A trapped particle with a non-parabolic dispersion

(a) A particle in five dimensions has the energy K + 4r², with ħ = 1 and K = p⁶, where p is the size of its momentum. Enclose its lowest level, written 4E₀.
(b) Enclose its lowest level with angular momentum ℓ = 1, written 4E₀. The rest is as in (a).
(c) Enclose its lowest level with angular momentum ℓ = 3, written 4E₀. The rest is as in (a).

Bounds are rounded outwards (lower ones down, upper ones up). Gaps and percentages come from the rounded numbers as printed.

(a) In momentum space the trap acts as the kinetic energy and K as the potential. Renaming p as r and dividing by 4 gives H = −∇² + V. Here V = r⁶/4. The ground state has no node, so work among radial states. Here ∇²ψ = ψ″ + 4ψ′/r, with weight r⁴.

For real W(r), integrating ‖ψ′ + Wψ‖² by parts gives H = A†A + U, with A = d/dr + W and U = V + div W − W², where div W = W′ + 4W/r (it is enough to treat ψ that vanish near r = 0). As A†A ≥ 0, E₀ ≥ inf U, and a number lies under U if the difference can be written with no negative term.

With W = ar, U = r⁶/4 − a²r² + 5a, and inf U is largest near a = 1.47. For W = 3r/2,
  div W = 15/2 and W² = 9r²/4
  U = r⁶/4 − 9r²/4 + 15/2
  U − 29/6 = r⁶/4 − 9r²/4 + 8/3 = (1/4)r²(r² − 2)² + (r² − 13/8)² + 5/192 ≥ 0
so E₀ ≥ 29/6 > 4.833.

Upper bound. The mean energy of any trial state is at least E₀. The state ψ = e^(−ar²/2) has ⟨rⁿ⁺²⟩/⟨rⁿ⟩ = (n + 5)/(2a), and kinetic energy 5a/2. So ⟨H⟩ = 5a/2 + 315/(32a³), which has a minimum near a = 1.85, and a = 2 gives E₀ ≤ 5 + 315/256 = 1595/256 < 6.231.

A more flexible state does better. Take ψ = (1 + r²)φ with φ = e^(−5r²/4), so that ψ′/φ = −5r³/2 − r/2. Averaging over the normalized φ², ⟨rⁿ⁺²⟩/⟨rⁿ⟩ = (n + 5)/5, so ⟨r²⟩ = 1, ⟨r⁴⟩ = 7/5, ⟨r⁶⟩ = 63/25, ⟨r⁸⟩ = 693/125 and ⟨r¹⁰⟩ = 9009/625. Then
  norm = ⟨r⁴ + 2r² + 1⟩ = 7/5 + 2 + 1 = 22/5
  kinetic = ⟨25r⁶/4 + 5r⁴/2 + r²/4⟩ = 63/4 + 7/2 + 1/4 = 39/2
  potential = ⟨r¹⁰/4 + r⁸/2 + r⁶/4⟩ = 9009/2500 + 693/250 + 63/100 = 8757/1250
and E₀ ≤ (39/2 + 8757/1250)/(22/5) = 753/125 = 6.024.

So 4.833 ≤ E₀ ≤ 6.024, a gap of 20% of the zero-point energy. Numerically (uncertified) E₀ ≈ 5.9860. On the same scale the lower bound misses it by 19%, and the upper bounds 6.231 and 6.024 by 4.1% and 0.63%.

(b) Here V = r⁶/4. Writing ψ = rYf(r), with Y a spherical harmonic, makes f a radial function in 7 dimensions, with ∇²f = f″ + 6f′/r and weight r⁶.

For real W(r), integrating ‖f′ + Wf‖² by parts gives H = A†A + U, with A = d/dr + W and U = V + div W − W², where div W = W′ + 6W/r (it is enough to treat f that vanish near r = 0).

With W = ar, U = r⁶/4 − a²r² + 7a, and inf U is largest near a = 1.74. For W = 5r/3,
  div W = 35/3 and W² = 25r²/9
  U = r⁶/4 − 25r²/9 + 35/3
  U − 8 = r⁶/4 − 25r²/9 + 11/3 = (r² − 2)²(r²/4 + 8/9) + (1/9)(r² − 1)² ≥ 0
so E₀ ≥ 8.

Upper bound. The state f = e^(−ar²/2) has ⟨rⁿ⁺²⟩/⟨rⁿ⟩ = (n + 7)/(2a), and kinetic energy 7a/2. So ⟨H⟩ = 7a/2 + 693/(32a³), which has a minimum near a = 2.08, and a = 2 gives E₀ ≤ 7 + 693/256 = 2485/256 < 9.71.

A more flexible state does better. Take f = (1 + 11r²/8)φ with φ = e^(−11r²/8), so that f′/φ = −121r³/32. Averaging over the normalized φ², ⟨rⁿ⁺²⟩/⟨rⁿ⟩ = 2(n + 7)/11, so ⟨r²⟩ = 14/11, ⟨r⁴⟩ = 252/121, ⟨r⁶⟩ = 504/121, ⟨r⁸⟩ = 13104/1331 and ⟨r¹⁰⟩ = 393120/14641. Then
  norm = ⟨121r⁴/64 + 11r²/4 + 1⟩ = 63/16 + 7/2 + 1 = 135/16
  kinetic = ⟨14641r⁶/1024⟩ = 7623/128
  potential = ⟨121r¹⁰/256 + 11r⁸/16 + r⁶/4⟩ = 12285/968 + 819/121 + 126/121 = 19845/968
and E₀ ≤ (7623/128 + 19845/968)/(135/16) < 9.49.

So 8.00 ≤ E₀ ≤ 9.49, a gap of 16% of the height above the bottom of the well. Numerically (uncertified) E₀ ≈ 9.443. On the same scale the lower bound misses it by 15%, and the upper bounds 9.71 and 9.49 by 2.8% and 0.50%.

(c) Here V = r⁶/4. Writing ψ = r³Yf(r), with Y a spherical harmonic, makes f a radial function in 11 dimensions, with ∇²f = f″ + 10f′/r and weight r¹⁰.

For real W(r), integrating ‖f′ + Wf‖² by parts gives H = A†A + U, with A = d/dr + W and U = V + div W − W², where div W = W′ + 10W/r (it is enough to treat f that vanish near r = 0).

With W = ar, U = r⁶/4 − a²r² + 11a, and inf U is largest near a = 2.18. For W = 2r,
  div W = 22 and W² = 4r²
  U = r⁶/4 − 4r² + 22
  U − 63/4 = r⁶/4 − 4r² + 25/4 = (1/4)r²(r² − 2)² + (r² − 5/2)² ≥ 0
so E₀ ≥ 63/4 = 15.75.

Upper bound. Take f = φ = r^(3/2) e^(−3r²/2), so that f′/φ = 3/(2r) − 3r. Averaging over the normalized φ², ⟨rⁿ⁺²⟩/⟨rⁿ⟩ = (n + 14)/6, so ⟨1/r²⟩ = 1/2, ⟨r²⟩ = 7/3 and ⟨r⁶⟩ = 56/3. Then
  kinetic = ⟨9r² − 9 + 9/(4r²)⟩ = 21 − 9 + 9/8 = 105/8
  potential = ⟨r⁶/4⟩ = 14/3
and E₀ ≤ 105/8 + 14/3 = 427/24 < 17.80.

So 15.75 ≤ E₀ ≤ 17.80, a gap of 12% of the height above the bottom of the well. Numerically (uncertified) E₀ ≈ 17.707. On the same scale the lower bound misses it by 11%, and the upper by 0.53%.